Rydberg blockade on a 28-site patch of the square lattice, at detuning Δ = 2

28 atoms sit on a square grid of spacing 1 (dots are empty):
  1  2  .  .  3  4
  5  6  7  8  9 10
  . 11 12 13 14  .
  . 15 16 17 18  .
 19 20 21 22 23 24
 25 26  .  . 27 28
A radius of 1.6 blockades 74 pairs. No such pair may be doubly excited. In units of half the Rabi frequency, H = −Σ σˣᵢ − Δk on the allowed configurations, where k counts excited atoms and Δ = 2. Bound the lowest energy E₀.

Bounds, including those on Hψ/ψ, ⟨k⟩ and the cliques' levels, are rounded outwards (lower ones down, upper ones up) unless marked ≈. Widths come from the printed bounds.

Keeping the blockade only inside the cliques {1,2,5,6}, {3,4,9,10}, {7,8}, {11,12,15,16}, {13,14,17,18}, {19,20,25,26}, {21,22}, {23,24,27,28} enlarges the space, which can only lower the energy. Each clique is then a superatom whose drive grows as √size, with lowest level −(2 + √(4 + 4×4))/2 > −3.237 and −(2 + √(4 + 4×2))/2 > −2.733, so E₀ ≥ −6×3.237 − 2×2.733 = −24.888.

Off-diagonal elements are ≤ 0, so E₀ ≥ min Hψ/ψ for any ψ > 0 (Barta). The N(k) configurations with k excitations leave at most F(k) atoms free to be excited. Take ψ = 0.89ᵏ. Then Hψ/ψ (last column) is lowest for an excited set that leaves the most free:
k | N | such a set | its free atoms | F | −k/0.89 − 2k − 0.89F ≥
0 | 1 | {} | {1…28} | 28 | −24.92
1 | 28 | {1} | {3,4,7…28} | 24 | −24.49
2 | 304 | {1,4} | {7,8,11…28} | 20 | −24.05
3 | 1644 | {1,4,25} | {7,8,11…18,21,22,23,24,27,28} | 16 | −23.62
4 | 4694 | {1,3,7,14} | {15,16,19…28} | 12 | −23.18
5 | 6880 | {1,3,7,14,24} | {15,16,19,20,21,22,25,26} | 8 | −22.74
6 | 4672 | {1,3,7,14,15,25} | {22,23,24,27,28} | 5 | −23.2
7 | 1152 | {1,3,7,14,15,22,24} | {25,26} | 2 | −23.65
8 | 32 | {1,3,7,14,15,22,24,25} | {} | 0 | −24.99
So this ψ gives E₀ ≥ −24.99. From above, ψ = 1ᵏ weights the rows by N×1ᵏ ≈ 1, 28, 304, 1644, 4694, 6880, 4672, 1152, 32. The unrounded weights give ⟨k⟩ ≥ 4.900, so E₀ ≤ −(2 + 2/1)⟨k⟩ ≤ −19.60.

Now let ψ be any function of k. Barta gives E₀ ≥ −23.27 if every ratio r(k) = ψ(k+1)/ψ(k) has F(k)r(k) ≤ 23.27 − 2k − k/r(k−1). Rounding each down:
  r(0) = 23.27/28 → 0.831
  r(1) = (23.27 − 2 − 1/0.831)/24 → 0.8361
  r(2) = (23.27 − 4 − 2/0.8361)/20 → 0.8438
  r(3) = (23.27 − 6 − 3/0.8438)/16 → 0.8571
  r(4) = (23.27 − 8 − 4/0.8571)/12 → 0.8835
  r(5) = (23.27 − 10 − 5/0.8835)/8 → 0.9513
  r(6) = (23.27 − 12 − 6/0.9513)/5 → 0.9925
  r(7) = (23.27 − 14 − 7/0.9925)/2 → 1.1085
and finally 23.27 − 16 − 8/1.1085 ≈ 0.053 ≥ 0. This is a tridiagonal eigenproblem with squared off-diagonals (k+1)F(k) = 28, 48, 60, 64, 60, 48, 35, 16. Rayleigh's upper bound replaces F(k) by its mean (k+1)N(k+1)/N(k), giving 28, 2²×304/28 ≈ 43.4, 3²×1644/304 ≈ 48.7, 4²×4694/1644 ≈ 45.7, 5²×6880/4694 ≈ 36.6, 6²×4672/6880 ≈ 24.4, 7²×1152/4672 ≈ 12.1, 8²×32/1152 ≈ 1.78.

Or each excited atom brings its own factor:
atoms | neighbours | factor | true occupation ≈
1, 4, 25, 28 | 1: {2,5,6} | 0.95 | 0.40
2, 3, 5, 10, 19, 24, 26, 27 | 2: {1,5,6,7} | 0.95 | 0.18
6, 9, 20, 23 | 6: {1,2,5,7,11,12} | 0.41 | 0.01
7, 8, 11, 14, 15, 18, 21, 22 | 7: {2,6,8,11,12,13} | 1.13 | 0.37
12, 13, 16, 17 | 12: {6,7,8,11,13,15,16,17} | 0.41 | 0.01
Of the 19,407 configurations, none is worse than the first of these three:
  {3,5,7,14,16,19,23} excited, none free: −14 − 3/0.95 − 2/1.13 − 2/0.41 ≥ −23.806
  {1,3,7,14,16,19,23} excited, none free: −14 − 3/0.95 − 2/1.13 − 2/0.41 ≥ −23.806
  {1,4,7,14,16,19,23} excited, none free: −14 − 3/0.95 − 2/1.13 − 2/0.41 ≥ −23.806
So E₀ ≥ −23.806, against −24.99 with one factor.

Barta's and Rayleigh's bounds, each optimized separately, with parameters counted after symmetry and widths relative to the 4.8112 that driving provably gains below −16:
  ψ(k), from the two tridiagonal eigenvalues (8 parameters): [−23.2663, −19.6968], 74%
  a factor per excited atom (5 parameters): [−23.7523, −20.2552], 73%
  × a function of k (12 parameters, 0.1 s): [−22.6014, −20.3059], 48%
  × a factor per free atom (16 parameters, 0.4 s): [−21.4334, −20.6529], 16%
  × pair factors at distance 2 in the blockade graph (27 parameters, 0.6 s): [−21.1683, −20.7089], 9.5%
  eigenvector (all 19,407 configurations): [−20.8113, −20.8112]

With 27 parameters, the ψ found by minimizing ⟨H⟩ has min Hψ/ψ ≈ −26.10, while Barta's best ψ has ⟨H⟩ ≈ −20.56.

Eigenvectors also give E₀ ≥ −19.3467 at Δ = 1.75 and −22.3891 at 2.25. By concavity in Δ, the ground state's ⟨k⟩ lies between 4(20.8112 − 19.3467) = 5.858 and 4(22.3891 − 20.8112) = 6.3116.